N-representability conditions along a potential curve: starting from 6 electrons in 6 orbitals of the molecule FN[SiH3] with its N–Si bond stretched to 2.05 Å

We compare three geometries.
A. The molecule FH₄NSi (SMILES FN[SiH3]), with its N–Si bond stretched from 1.74 to 2.05 Å. Bond lengths in Å: N–H4 1.01; Si–H5 1.46.
B. The molecule FH₄NSi, with its N–Si bond stretched from 1.74 to 2.90 Å. Bond lengths in Å: N–H4 1.01; Si–H5 1.46.
C. The molecule FH₄NSi, with its N–Si bond stretched from 1.74 to 4.25 Å. Bond lengths in Å: N–H4 1.01; Si–H5 1.46.

We keep 6 electrons in 6 atom-centred combinations of RHF/cc-pVDZ orbitals, and freeze the other 28. They are 1 = sp(N→H4), 2 = s(H4), 3 = sp(Si→H5), 4 = s(H5), 5 = sp(N→Si), 6 = sp(Si→N). At B, 6 = p(Si→N). At C, 5 = p(N→Si) and 6 = p(Si→N).

H = Σ h_pq E_pq + ½ Σ (pq|rs)(E_pq E_rs − δ_qr E_ps), where E_pq = a_p†a_q + b_p†b_q, and a and b annihilate up and down electrons. Our bounds are for this finite model, defined by these rounded integrals, with h_pq = h_qp, (pq|rs) = (qp|rs) = (rs|pq) and all others zero. Repulsion integrals under 5 were replaced by their mean field. All energies are in millihartree. H leaves out the nuclear repulsion and the frozen electrons' energy, which change with the geometry, so only the gaps can be compared between geometries. Each integral is given at A/B/C.
h11 = −2786/−2584/−2467, h22 = −1970/−1864/−1758, h33 = −1723/−1540/−1370, h44 = −1780/−1642/−1510, h55 = −2821/−2391/−2054, h66 = −1824/−1545/−1305, h12 = −450/−462/−473, h13 = −4/2/0, h14 = 3/−2/0, h15 = −199/−182/−42, h16 = −32/7/5, h23 = −3/−1/0, h24 = −5/−2/0, h25 = −131/−99/−11, h26 = −60/−29/−9, h34 = −337/−334/−332, h35 = −19/−11/−6, h36 = −176/−123/−84, h45 = 11/8/8, h46 = −17/8/18, h56 = −290/−82/−12
(11|11) = 956/957/967, (11|22) = 532/530/534, (11|33) = 221/168/119, (11|44) = 188/148/109, (11|55) = 677/663/672, (11|66) = 285/211/142, (22|22) = 781/776/776, (22|33) = 183/145/107, (22|44) = 169/135/101, (22|55) = 377/386/393, (22|66) = 216/171/123, (33|33) = 472/474/475, (33|44) = 397/398/398, (33|55) = 269/195/130, (33|66) = 377/360/351, (44|44) = 776/779/780, (44|55) = 214/165/117, (44|66) = 285/275/270, (55|55) = 843/728/645, (55|66) = 363/252/155, (66|66) = 423/387/362
(12|12) = 19/19/19, (15|15) = 57/61/69, (25|25) = 8/8/7, (34|34) = 16/16/15, (36|36) = 44/42/41, (56|56) = 15/7/0
(11|12) = 6/9/12, (11|15) = 36/37/8, (11|16) = 25/10/0, (11|25) = 11/0/0, (11|35) = −11/0/0, (11|36) = 29/19/10, (11|56) = 0/−7/−6, (22|12) = 37/40/40, (22|15) = 28/26/0, (22|16) = 13/0/0, (22|25) = −23/−20/−9, (22|26) = −8/−10/−5, (22|36) = 23/15/8, (22|56) = 9/5/0, (33|16) = −5/0/0, (33|25) = 8/6/0, (33|26) = −5/0/0, (33|34) = 26/28/28, (33|36) = 18/11/9, (33|56) = 0/−10/−10, (44|25) = 5/0/0, (44|34) = 24/24/23, (44|36) = 15/0/0, (44|45) = 0/−5/−5, (44|46) = −12/−12/−12, (44|56) = −5/−8/−7, (55|12) = −21/−12/−6, (55|15) = 14/43/15, (55|16) = 5/0/0, (55|25) = 33/19/0, (55|35) = −13/0/0, (55|36) = 34/21/9, (55|56) = 23/0/0, (66|16) = −9/0/0, (66|25) = 13/8/0, (66|26) = −5/0/0, (66|36) = 25/20/15, (66|56) = 24/0/0
(12|15) = 9/6/0, (15|25) = −7/0/5, (35|36) = −5/−5/0, (36|56) = 9/5/0

We want one set of conditions that bounds the energy E of the lowest singlet well at all three geometries. Which are needed where? The variational 2-RDM (two-electron reduced density matrix) lower bound, or bootstrap, is a semidefinite program. Its unknowns are the one- and two-body moments (expectation values), and it minimizes ⟨H⟩ under conditions that the true state meets. The moments that it finds, the minimizer, need not be those of any state. They can be taken real, and averaged over spin rotations. We start with the sum rules ⟨N⟩ = 6, ⟨E_pq N⟩ = 6⟨E_pq⟩ and ⟨S²⟩ = 0, and with ⟨O†O⟩ ≥ 0 for every O that removes two electrons (the P condition), adds two (Q) or moves one (G). At each step we try further conditions, going on to larger ones, up to a limit, if none gains much. We shortlist them by their results, and from that list keep the cheapest that lowers the largest gap at least half as much as the best.

For orbital 1, say, α1 = a1†a1, β1 = b1†b1, α1′ = 1 − α1, n1 = E11, m1 = 2 − n1, q1 = n1 − 1, S1 is its spin, and s1 projects on single occupation. Numbers are computed in floating point unless they are called proved. Proved bounds are rounded outwards. Unproved energies and gains can be off by 1 in their last digit, as we round them so that they add up. Working uses the printed numbers, an expectation value given without working uses the unrounded moments, and a 0 may be a small number rounded.

The upper bounds come from trial states. Their main configurations are given as the number of electrons in each orbital, with their weights rounded down.
At A, the lowest singlet eigenvector is at −9991.223, with 111120 15.7%, 111111 14.4%, 201111 9.7%, 201120 8.3%, 110220 7.0%, 110211 6.6%.
At B, the lowest singlet eigenvector is at −8858.817, with 111111 19.0%, 201111 12.6%, 111120 11.1%, 110211 8.3%, 201120 5.6%, 200211 5.5%.
At C, the lowest singlet eigenvector is at −8115.547, with 111111 29.1%, 201111 19.5%, 110211 12.6%, 200211 8.5%, 112011 7.9%, 202011 5.2%.

Step 1. P, Q and G leave gaps of 2.008, 3.708 and 3.224.

We look at A. We show a few of the moments, rounded, in units of 10⁻⁴. We mostly pick ones that differ a lot from the trial state's, or that a test below depends on.
moment | meaning | trial state | minimizer
q3q6 | excess electrons in sp(Si→H5) times excess electrons in sp(Si→N) | 373 | 349
S3·S5 | spin correlation of sp(Si→H5) and sp(N→Si) | −64 | −145
S3·S6 | spin correlation of sp(Si→H5) and sp(Si→N) | 39 | 126
S4·S5 | spin correlation of s(H5) and sp(N→Si) | 15 | 97
S4·S6 | spin correlation of s(H5) and sp(Si→N) | −59 | −140
E51² | a pair from sp(N→H4) to sp(N→Si) | −75 | −123
E63² | a pair from sp(Si→H5) to sp(Si→N) | −17 | −80
Against the trial state, the minimizer changes the terms of H that move no electrons by −3.48. Among the others, it saves most on moving a pair from sp(Si→H5) to sp(Si→N) (−0.28), then a pair from sp(N→H4) to sp(N→Si) (−0.27), then two electrons from sp(N→H4) and s(H4) to sp(N→Si) (−0.13).

To find the numbered tests, we scan thousands of simple inequalities at the minimizer, and pick a few that it breaks, favouring short ones with a large estimated gain. For contrast, we sometimes add one that it meets.

(1) An odd number of electrons in sp(Si→H5), s(H5) and sp(Si→N) leaves a net spin. With Y = q3 + q4 + q6 and T = S3 + S4 + S6, Y + 2Tz is odd, so its square is at least 1, and averaging over rotations gives 3Y² + 4T² ≥ 3.
⟨Y²⟩ = ⟨3 − s3 − s4 − s6 + 2 q3q4 + 2 q3q6 + 2 q4q6⟩ = 30000 − 5791 − 5813 − 4737 + 2(−4149) + 2(349) + 2(−437) = 5185
⟨T²⟩ = ⟨¾ s3 + ¾ s4 + ¾ s6 + 2 S3·S4 + 2 S3·S6 + 2 S4·S6⟩ = ¾(5791) + ¾(5813) + ¾(4737) + 2(−4320) + 2(126) + 2(−140) ≈ 3588
⟨3Y² + 4T² − 3⟩ = 3(5185) + 4(3588) − 30000 = −93, which is impossible. The trial state gives 5.2.

We look at B.
moment | meaning | trial state | minimizer
q3q6 | excess electrons in sp(Si→H5) times excess electrons in p(Si→N) | 110 | 43
S3·S6 | spin correlation of sp(Si→H5) and p(Si→N) | 98 | 184
S4·S5 | spin correlation of s(H5) and sp(N→Si) | 58 | 128
E51² | a pair from sp(N→H4) to sp(N→Si) | −80 | −141
E65q2 | an electron from sp(N→Si) to p(Si→N), times excess electrons in s(H4) | −1997 | −2100
Against the trial state, the minimizer changes the terms of H that move no electrons by −7.55. Among the others, it saves most on moving a pair from sp(N→H4) to sp(N→Si) (−0.37), then a pair from sp(Si→H5) to p(Si→N) (−0.28), then two electrons from sp(Si→H5) to sp(N→Si) and p(Si→N) (−0.18).

(2) An odd number of electrons in sp(Si→H5), s(H5) and p(Si→N) leaves a net spin. With Y = q3 + q4 + q6 and T = S3 + S4 − S6, Y + 2Tz is odd, so 3Y² + 4T² ≥ 3.
⟨Y²⟩ = ⟨3 − s3 − s4 − s6 + 2 q3q4 + 2 q3q6 + 2 q4q6⟩ = 30000 − 5864 − 5896 − 6280 + 2(−4055) + 2(43) + 2(−199) = 3538
⟨T²⟩ = ⟨¾ s3 + ¾ s4 + ¾ s6 + 2 S3·S4 − 2 S3·S6 − 2 S4·S6⟩ = ¾(5864) + ¾(5896) + ¾(6280) + 2(−4369) − 2(184) − 2(−192) = 4808
⟨3Y² + 4T² − 3⟩ = 3(3538) + 4(4808) − 30000 = −154, which is impossible. The trial state gives 305. Mixing in 154/459 ≈ 34% of the trial state would repair it, so alone it can close at most that much of the gap.

Erdahl's T2 condition is ⟨O†O + OO†⟩ ≥ 0 for any sum O of products of a creator followed by two annihilators. The three-body terms cancel.
(3) This tests the amplitude for moving an electron from sp(N→Si) to p(Si→N) with the T2 operators u = b6†a1a2, v = b5†a1a2 and w = b6†a5a6, writing (u,v) for ⟨u†v + vu†⟩.
(u,u) = ⟨α1α2β6′ + α1′α2′β6⟩ = ⟨¼ + ¼ q1q2 − ¼ q1q6 − ¼ q2q6 + ⅓ S1·S2 + ⅓ S1·S6 + ⅓ S2·S6⟩ = 2500 + ¼(−4287) − ¼(−409) − ¼(434) + ⅓(−4040) + ⅓(−310) + ⅓(101) ≈ 5.7
(v,v) = ⟨α1α2β5′ + α1′α2′β5⟩ = ⟨¼ + ¼ q1q2 − ¼ q1q5 − ¼ q2q5 + ⅓ S1·S2 + ⅓ S1·S5 + ⅓ S2·S5⟩ = 2500 + ¼(−4287) − ¼(278) − ¼(−600) + ⅓(−4040) + ⅓(164) + ⅓(−203) ≈ 149
(w,w) = ⟨α5α6β6′ + α5′α6′β6⟩ = ⟨½ s6 + ⅔ S5·S6⟩ = ½(6280) + ⅔(−4493) ≈ 145
(u,v) = ⟨b6†b5 − b6†b5α1 − b6†b5α2⟩ = ⟨−⅙ E65 − ⅓ E65q1 − ⅓ E65q2 − ⅙ E15E61 − ⅙ E25E62⟩ = −⅙(8142) − ⅓(1882) − ⅓(−2100) − ⅙(−4916) − ⅙(−3191) ≈ 67
(u,w) = ⟨a5†a6†a2a1⟩ = ⟨⅙ E51E62 − ⅙ E61E52⟩ = ⅙(257) − ⅙(−38) ≈ 49
(v,w) = 0
For O = 3u − v − w, (O,O) = 9(5.7) + 149 + 145 − 6(67) − 6(49) + 2(0) ≈ −351, which is impossible. The trial state gives 65.

We look at C.
moment | meaning | trial state | minimizer
S1·S2 | spin correlation of sp(N→H4) and s(H4) | −4047 | −4106
S1·S5 | spin correlation of sp(N→H4) and p(N→Si) | 241 | 320
S3·S5 | spin correlation of sp(Si→H5) and p(N→Si) | −272 | −376
S3·S6 | spin correlation of sp(Si→H5) and p(Si→N) | 221 | 335
E65 | an electron from p(N→Si) to p(Si→N) | 4602 | 4712
Against the trial state, the minimizer changes the terms of H that move no electrons by −4.73. Among the others, it saves most on moving an electron from p(N→Si) to p(Si→N) (−1.06).

(4) This tests the amplitude for moving an electron from p(N→Si) to p(Si→N) with the T2 operators u = a5†a1a2, v = a6†a1a2 and w = b5†b1a2.
(u,u) = ⟨α1α2α5′ + α1′α2′α5⟩ = ⟨¼ + ¼ q1q2 − ¼ q1q5 − ¼ q2q5 + ⅓ S1·S2 − ⅓ S1·S5 − ⅓ S2·S5⟩ = 21
(v,v) = ⟨α1α2α6′ + α1′α2′α6⟩ = ⟨¼ + ¼ q1q2 − ¼ q1q6 − ¼ q2q6 + ⅓ S1·S2 − ⅓ S1·S6 − ⅓ S2·S6⟩ = 19
(w,w) = ⟨β1α2β5′ + β1′α2′β5⟩ = ⟨¼ + ¼ q1q2 − ¼ q1q5 − ¼ q2q5 − ⅓ S1·S2 − ⅓ S1·S5 + ⅓ S2·S5⟩ = 2542
(u,v) = ⟨a6†a5 − a6†a5α1 − a6†a5α2⟩ = ⟨⅙ E65 − ⅙ E65q1 − ⅙ E65q2 + ⅙ E15E61 + ⅙ E25E62⟩ = 41
(u,w) = ⟨a1†b5†b1a5⟩ = ⟨−⅔ S1·S5⟩ = −213
(v,w) = ⟨a6†b1†b5a1⟩ = ⟨⅙ E65 + ⅙ E65q1 + ⅓ E15E61⟩ = 27
For O = 10u − 8v + w, (O,O) = 100(21) + 64(19) + 2542 − 160(41) + 20(−213) − 16(27) = −5394, which is impossible. The trial state gives 2738.

T1 is like T2, but for products of three annihilators. T2′ extends T2 by letting each of its two squares add its own single annihilators, on any of the same orbitals, to O. Braces limit O to some orbitals. Three sets in braces give the orbitals for each of O's three factors. Doublet or quartet limits O to that spin. We can ask that a few orbitals have a positive reduced density matrix, with only the electron numbers and spins that the other orbitals can complete. Its higher moments are new unknowns, shared with any other condition on those orbitals.
A condition's cost is its number of Lagrange multipliers: one for an equation or inequality, and r(r + 1)/2 for each spin block with r rows, which makes 2034 for P, Q and G. Its gain is the rise in the bound when we add it and solve again.
To search for good orbitals for a type of condition, we estimate the gains of many choices at one geometry, solve with up to three of the most promising, and list the best at that geometry. Other candidates may just take the orbitals of a numbered test. In all we solve with 21 conditions, and list 12.
condition | cost | gain at A | gain at B | gain at C | largest gap
(1) alone | 1 | 0.174 | 0.541 | 0.014 | 3.210
(2) alone | 1 | 0.000 | 0.047 | 0.001 | 3.661
(3) with any coefficients | 6 | 0.107 | 0.999 | 0.469 | 2.755
(4) with any coefficients | 6 | 0.000 | 0.000 | 0.403 | 3.708
T2 on {5,6}†{1,2}{1,2} | 39 | 0.017 | 0.237 | 0.945 | 3.471
T1 on {4}{3,4,6}{3,5,6} | 72 | 0.835 | 2.190 | 1.260 | 1.964
T2′ on {1,2} | 81 | 0.000 | 0.000 | 0.000 | 3.708
density matrix of {3,4,6} | 105 | 0.743 | 2.012 | 1.030 | 2.194
T2 on {5,6}†{1,5}{2,6} | 172 | 0.263 | 1.310 | 0.992 | 2.398
doublet T1 on {3,4,5,6} | 210 | 0.782 | 2.106 | 1.242 | 1.982
quartet T1 | 210 | 0.581 | 1.567 | 0.505 | 2.719
T1 on {3,4,5,6} | 220 | 0.935 | 2.273 | 1.309 | 1.915
We keep (3) with any coefficients, and the gaps become 1.901, 2.709 and 2.755.

Step 2. The largest gap is at C.
moment | meaning | trial state | minimizer
S1·S2 | spin correlation of sp(N→H4) and s(H4) | −4047 | −4100
S3·S6 | spin correlation of sp(Si→H5) and p(Si→N) | 221 | 326
S4·S5 | spin correlation of s(H5) and p(N→Si) | 167 | 268
E65 | an electron from p(N→Si) to p(Si→N) | 4602 | 4645
E21n2 | an electron from sp(N→H4) to s(H4), times electrons in s(H4) | 3227 | 3205

(5) This tests the amplitude for moving an electron from sp(N→H4) to s(H4) with the T2 operators u = b1†a1a2, v = b2†a1a2 and w = b5†a2a5.
(u,u) = ⟨α1β1′α2 + α1′β1α2′⟩ = ⟨½ s1 + ⅔ S1·S2⟩ = ½(5482) + ⅔(−4100) ≈ 7.7
(v,v) = ⟨α1α2β2′ + α1′α2′β2⟩ = ⟨½ s2 + ⅔ S1·S2⟩ = ½(5481) + ⅔(−4100) ≈ 7.2
(w,w) = ⟨α2α5β5′ + α2′α5′β5⟩ = ⟨½ s5 + ⅔ S2·S5⟩ = ½(9278) + ⅔(−339) = 4413
(u,v) = ⟨b2†b1 − b2†b1α1 − b2†b1α2⟩ = ⟨−½ E21n2 + ½ E21m1⟩ = −½(3205) + ½(3215) = 5
(u,w) = ⟨a1†b5†b1a5⟩ = ⟨−⅔ S1·S5⟩ = −⅔(334) ≈ −223
(v,w) = ⟨a5†b2†b5a1⟩ = ⟨⅙ E21 + ⅙ E21q5 + ⅓ E51E25⟩ = ⅙(9447) + ⅙(491) + ⅓(−4785) ≈ 61
For O = 18u − 10v + w, (O,O) = 324(7.7) + 100(7.2) + 4413 − 360(5) + 36(−223) − 20(61) ≈ −3420, which is impossible. The trial state gives 3351.

We solve with 13 conditions, and list 6.
condition | cost | gain at A | gain at B | gain at C | largest gap
doublet T1 on {2}{1,5}{2,5,6} | 45 | 0.144 | 0.349 | 0.706 | 2.360
T2′ on {1,2} | 81 | 0.000 | 0.000 | 0.000 | 2.755
T2 on {1,2,5}†{2}{1,5} | 99 | 0.044 | 0.103 | 0.328 | 2.606
quartet T1 | 210 | 0.474 | 0.625 | 0.063 | 2.692
T1 on {3,4,5,6} | 220 | 0.828 | 1.275 | 0.840 | 1.915
T2 on {3,4,5,6}†{4}{3,4,6} | 246 | 0.489 | 0.669 | 0.460 | 2.295
We keep T1 on {3,4,5,6}, and the gaps become 1.073, 1.434 and 1.915.

Step 3. The largest gap is at C.
moment | meaning | trial state | minimizer
S1·S2 | spin correlation of sp(N→H4) and s(H4) | −4047 | −4100
S1·S5 | spin correlation of sp(N→H4) and p(N→Si) | 241 | 330
S2·S6 | spin correlation of s(H4) and p(Si→N) | 231 | 317
E65 | an electron from p(N→Si) to p(Si→N) | 4602 | 4639
E21² | a pair from sp(N→H4) to s(H4) | 3712 | 3666

(6) This tests the amplitude for moving an electron from sp(N→H4) to p(N→Si) with the T2 operators u = b1†a1a2, v = b1†a2a5 and w = b5†a2a5.
(u,u) = ⟨α1β1′α2 + α1′β1α2′⟩ = ⟨½ s1 + ⅔ S1·S2⟩ = 6
(v,v) = ⟨β1′α2α5 + β1α2′α5′⟩ = ⟨¼ − ¼ q1q2 − ¼ q1q5 + ¼ q2q5 + ⅓ S1·S2 + ⅓ S1·S5 + ⅓ S2·S5⟩ = 2252
(w,w) = ⟨α2α5β5′ + α2′α5′β5⟩ = ⟨½ s5 + ⅔ S2·S5⟩ = 4422
(u,v) = ⟨a5†a1β1 − a5†a1α2⟩ = ⟨⅓ E51 − ½ E51m1 − ⅙ E51q2 + ⅙ E21E52⟩ = 107
(u,w) = ⟨a1†b5†b1a5⟩ = ⟨−⅔ S1·S5⟩ = −220
(v,w) = ⟨b5†b1 − b5†b1α2 − b5†b1α5⟩ = ⟨⅙ E51 − ½ E51n5 − ⅓ E51q2 − ⅙ E21E52⟩ = −42
For O = 20u − v + w, (O,O) = 400(6) + 2252 + 4422 − 40(107) + 40(−220) − 2(−42) = −3922, which is impossible. The trial state gives 3094. So alone it can close at most 3922/7016 ≈ 56% of the gap.

(7) The spin of sp(N→H4) can couple to s(H4) only while that holds one electron, and S1·S2 is −¾ in a singlet and ¼ in a triplet. So S1·S2 ≥ −¾ s2.
⟨¾ s2 + S1·S2⟩ = ¾(5478) + (−4100) = 8.5, so it holds. The trial state gives 24.5.

We solve with 13 conditions, and list 7.
condition | cost | gain at A | gain at B | gain at C | largest gap
(6) alone | 1 | 0.000 | 0.000 | 0.306 | 1.609
(6) with any coefficients | 6 | 0.000 | 0.000 | 0.310 | 1.605
T1 on {1,2,5} | 37 | 0.034 | 0.183 | 1.213 | 1.251
doublet T1 on {5}{1,2,5}{1,5,6} | 55 | 0.018 | 0.162 | 1.109 | 1.272
T1 on {5}{1,2,5}{1,5,6} | 61 | 0.031 | 0.201 | 1.161 | 1.233
T2′ on {1,2} | 81 | 0.000 | 0.000 | 0.000 | 1.915
T1 on {2,6}{1,2,5}{1,5,6} | 181 | 0.190 | 0.477 | 1.425 | 0.957
We keep T1 on {1,2,5}, and the gaps become 1.039, 1.251 and 0.702.

Step 4. The largest gap is at B.
moment | meaning | trial state | minimizer
S1·S5 | spin correlation of sp(N→H4) and sp(N→Si) | 128 | 163
S2·S5 | spin correlation of s(H4) and sp(N→Si) | −179 | −218
S2·S6 | spin correlation of s(H4) and p(Si→N) | 72 | 113
E63 | an electron from sp(Si→H5) to p(Si→N) | 934 | 943
E51² | a pair from sp(N→H4) to sp(N→Si) | −80 | −117

We solve with 33 conditions, and list 11. From a long list like this one we also drop some at random, but never the best of all at that geometry.
condition | cost | gain at A | gain at B | gain at C | largest gap
quartet T1 on {1,2,3,4,5} | 55 | 0.069 | 0.055 | 0.013 | 1.196
doublet T1 on {1,2}{2,5}{2,6} | 66 | 0.046 | 0.107 | 0.114 | 1.144
T1 on {1,2,5,6} | 220 | 0.193 | 0.336 | 0.274 | 0.915
T1 on {1,6}{2,5}{1,3,5} | 246 | 0.238 | 0.331 | 0.150 | 0.920
T1 on {1,2}{5,6}{2,4,5} | 246 | 0.150 | 0.213 | 0.191 | 1.038
density matrices of {1,2,5}, {1,2,6}, {3,4,5} and {3,4,6} | 420 | 0.222 | 0.415 | 0.310 | 0.836
T2′ on {1,2,5} | 606 | 0.077 | 0.241 | 0.198 | 1.010
T2′ on {1,2,5,6}†{1}{2,5,6} | 606 | 0.102 | 0.206 | 0.229 | 1.045
doublet T1 on {1,2,3,5,6} | 820 | 0.483 | 0.661 | 0.390 | 0.590
T1 on {1,2,3,5,6} | 875 | 0.555 | 0.715 | 0.394 | 0.536
quartet T2 on {1,2,3,5,6} | 1275 | 0.568 | 0.694 | 0.287 | 0.557
We keep the density matrices of {1,2,5}, {1,2,6}, {3,4,5} and {3,4,6}, and the gaps become 0.817, 0.836 and 0.392.

Step 5. The largest gap is at B.
moment | meaning | trial state | minimizer
S2·S3 | spin correlation of s(H4) and sp(Si→H5) | 1 | −6
S3·S6 | spin correlation of sp(Si→H5) and p(Si→N) | 98 | 112
S4·S6 | spin correlation of s(H5) and p(Si→N) | −117 | −132
E62 | an electron from s(H4) to p(Si→N) | −614 | −591
E63 | an electron from sp(Si→H5) to p(Si→N) | 934 | 947

We solve with 13 conditions, and list 5.
condition | cost | gain at A | gain at B | gain at C | largest gap
T2′ on {1,2} | 81 | 0.000 | 0.000 | 0.000 | 0.836
quartet T1 | 210 | 0.207 | 0.132 | 0.044 | 0.704
T1 on {1,5,6}{2,3,5}{1,2,3,6} | 721 | 0.353 | 0.404 | 0.181 | 0.464
T2 on {1,2,4,5,6}†{1,2}{1,2,5} | 940 | 0.072 | 0.115 | 0.069 | 0.745
T2 on {3,4,5,6}†{3,6}{1,4,5} | 1476 | 0.091 | 0.067 | 0.000 | 0.769
We keep T1 on {1,5,6}{2,3,5}{1,2,3,6}, and the gaps become 0.464, 0.432 and 0.211.

Step 6. The largest gap is at A.
moment | meaning | trial state | minimizer
S1·S4 | spin correlation of sp(N→H4) and s(H5) | 1 | −10
S2·S3 | spin correlation of s(H4) and sp(Si→H5) | 0 | −12
S2·S4 | spin correlation of s(H4) and s(H5) | 0 | 12
E53 | an electron from sp(Si→H5) to sp(N→Si) | 438 | 444
E63 | an electron from sp(Si→H5) to sp(Si→N) | 838 | 849

We solve with 19 conditions, and list 9.
condition | cost | gain at A | gain at B | gain at C | largest gap
quartet T1 | 210 | 0.043 | 0.017 | 0.002 | 0.421
density matrix of {2,3,5,6} | 860 | 0.243 | 0.239 | 0.164 | 0.221
T1 on {2,3,4,5,6} | 875 | 0.080 | 0.053 | 0.008 | 0.384
doublet T1 on {1,2}{2,3,5,6}{1,3,4,5,6} | 1128 | 0.068 | 0.060 | 0.058 | 0.396
T1 on {1,5,6}{4,5,6}{2,3,4,5,6} | 1171 | 0.133 | 0.072 | 0.023 | 0.360
T2 on {1,2,4}†{1,2,3,4}{1,2,3,4} | 1347 | 0.003 | 0.000 | 0.001 | 0.461
doublet T1 on {1,4,6}{1,2,3,6}{1,2,4,5,6} | 1540 | 0.124 | 0.068 | 0.014 | 0.364
all of T1 | 2695 | 0.226 | 0.161 | 0.085 | 0.271
T2′ on {1,2,3,4} | 2928 | 0.009 | 0.004 | 0.003 | 0.455
We keep the density matrix of {2,3,5,6}, and the gaps become 0.221, 0.193 and 0.047.

The non-parallelity error, the largest gap less the smallest, has gone from 1.700 to 0.174. For comparison, P, Q and G would leave 0.250, 0.335 and 0.224 with all of T1 at a cost of 2695, or 0.018, 0.028 and 0.023 with all of T2′ at a cost of 30201.

For the conditions that we kept, the Lagrange multipliers write H as a constant plus terms with nonnegative expectation values (a sum-of-squares certificate, too long to print). Rounding them and the trial states, checking in exact arithmetic and rounding the result outwards proves −9991.445 ≤ E(A) ≤ −9991.223, −8859.010 ≤ E(B) ≤ −8858.816 and −8115.594 ≤ E(C) ≤ −8115.546.
Evaluating the certificate in the trial state shows where the remaining gap at A is, rounded so as to add up: 0.008 in P, 0.016 in Q, 0.113 in G, 0.007 in T1 on {3,4,5,6}, 0.026 in the density matrices of {1,2,5}, {1,2,6}, {3,4,5} and {3,4,6}, 0.036 in T1 on {1,5,6}{2,3,5}{1,2,3,6} and 0.015 in the density matrix of {2,3,5,6}. The other conditions have under 0.001 each.